Glauber dynamics of the Ising ferromagnet in a field on the diamond chain

Every site of the diamond chain (each hub site has 4 slanted bonds; each side site has 2 slanted bonds and 1 vertical bond) has a spin + or −. A configuration's weight has a factor 5/2 per slanted bond with equal spins, 5/4 per vertical bond with equal spins and 2 per +. At rate 1 each site is redrawn given the rest. Bound the generator's least nonzero decay rate Δ, for all large periodic systems whose length is a multiple of 6 cells.

All bounds and ranges are rounded outwards (lower limits down, upper ones up). The percentage width comes from the printed bounds.

Dobrushin's bound. A one-site difference between two coupled copies heals at rate 1. It spreads to a neighbour no faster than its influence, the total variation by which it changes that neighbour's law. So Δ ≥ 1 − Σ influence. Throughout, outside neighbours are treated as independent, even if shared or adjacent, which only adds cases. A site's law, as one neighbour (the partner) changes, with one row for each value of its odds:
other neighbours | odds +:− without the partner | P(+) if the partner is +, − | influence
hub site, slanted bond:
slanted +++ | 125:4 | 625/633, 25/27 | 350/5697
slanted ++− | 5:1 | 25/27, 2/3 | 7/27
slanted +−− | 4:5 | 2/3, 8/33 | 14/33
slanted −−− | 16:125 | 8/33, 32/657 | 1400/7227
side site, slanted bond:
slanted +, vertical + | 25:4 | 125/133, 5/7 | 30/133
slanted +, vertical − | 4:1 | 10/11, 8/13 | 42/143
slanted −, vertical + | 1:1 | 5/7, 2/7 | 3/7
slanted −, vertical − | 16:25 | 8/13, 32/157 | 840/2041
side site, vertical bond:
slanted ++ | 25:2 | 125/133, 10/11 | 45/1463
slanted +− | 2:1 | 5/7, 8/13 | 9/91
slanted −− | 8:25 | 2/7, 32/157 | 90/1099
Here weighting hub and side sites 4:3 multiplies each term by the neighbour's weight over the site's, and 1 − max(3·3/7, (8/3)·14/33 + 1·9/91) is −2/7, so it fails.

Pairs. Minus the generator is a sum H of projectors hₓ = 1 − (conditional average over site x), which commute unless adjacent, so H² ≥ H + Σ{h,h′} over bonds. Also {h,h′} ≥ −c(th + h′/t) for any t > 0, with c the two sites' maximal correlation given the rest. The largest distinct values:
bond | their odds without each other | joint weights | c²
slanted | 5:1, 1:1 | [[25,10], [2,5]] | 105²/(35·7·27·15) = 1/9
slanted | 4:5, 4:1 | [[80,8], [40,25]] | 1680²/(88·65·120·33) = 0.125
slanted | 4:5, 1:1 | [[20,8], [10,25]] | 420²/(28·35·30·33) = 2/11
slanted | 4:5, 16:25 | [[64,40], [32,125]] | 6720²/(104·157·96·165) = 0.175
vertical | 25:2, 2:1 | [[125,50], [8,5]] | 225²/(175·13·133·55) = 0.00304
vertical | 2:1, 2:1 | [[20,8], [8,5]] | 36²/(28·13·28·13) = 81/8281
vertical | 2:1, 8:25 | [[80,200], [32,125]] | 3600²/(280·157·112·325) = 0.00810
vertical | 8:25, 8:25 | [[64,160], [160,625]] | 14400²/(224·785·224·785) = 0.00671
So c ≤ 0.4265 on slanted bonds and 9/91 on vertical bonds. Then weighting hub and side sites 4:3 multiplies each term by the neighbour's weight over the site's, and 1 − max(3·0.4265, (8/3)·0.4265 + 1·9/91) is about −0.28, so it fails.

Clusters. A semidefinite program shares the products in H² among the bonds and the connected sets of k sites, so that each set's Σb{h,h′} + Σah is ≥ 0 for every boundary. Then Δ ≥ 1 − Σa, summed over the sets that contain a site.
k | shapes | boundary cases | Δ ≥ (each a constant) | Δ ≥ (each a depends on the neighbours) | unknowns in the latter | seconds
2 | 2 | 22 | fails (≈ −0.26) | fails (≈ −0.0086) | 22 | 0.02
3 | 3 | 81 | fails (≈ −0.12) | 0.0766 | 76 | 0.1
4 | 3 | 148 | 0.0134 | 0.137 | 114 | 1
5 | 5 | 364 | 0.0335 | 0.177 | 189 | 19
Without the positive products of non-neighbours, k = 5 gives 0.0846.

Upper bound. Δ ≤ ⟨H²⟩/⟨H⟩ for any test function. Take Σεₓuₓ, with u = 1, −1 on +, − and ε of one sign, of size 2:1 on hub and side sites. With dₓ = hₓuₓ, the ratio is 1 + 2Σ_bonds Re(ε*ε′)⟨dd′⟩/Σ_sites |ε|²⟨d²⟩. Each average lies between its extremes over all boundary conditions of a surrounding patch:
patch | ⟨d²⟩ hub | ⟨d²⟩ side | ⟨dd′⟩ slanted | ⟨dd′⟩ vertical | Δ ≤
6 sites (0.02 s) | 0.132 to 0.416 | 0.272 to 0.59 | −0.148 to −0.033 | −0.0497 to −0.012 | 0.806
10 sites (0.03 s) | 0.143 to 0.232 | 0.287 to 0.356 | −0.0702 to −0.0374 | −0.0222 to −0.0138 | 0.619
14 sites (0.05 s) | 0.147 to 0.168 | 0.29 to 0.308 | −0.0461 to −0.0387 | −0.0164 to −0.0142 | 0.498
20 sites (0.9 s) | 0.148 to 0.152 | 0.29 to 0.293 | −0.0401 to −0.0391 | −0.0146 to −0.0143 | 0.453
Per cell, the last is 1 + (−16·0.0391 − 2·0.0143)/(4·0.152 + 2·0.293). So 0.177 ≤ Δ ≤ 0.453, a width of 61% of the upper bound.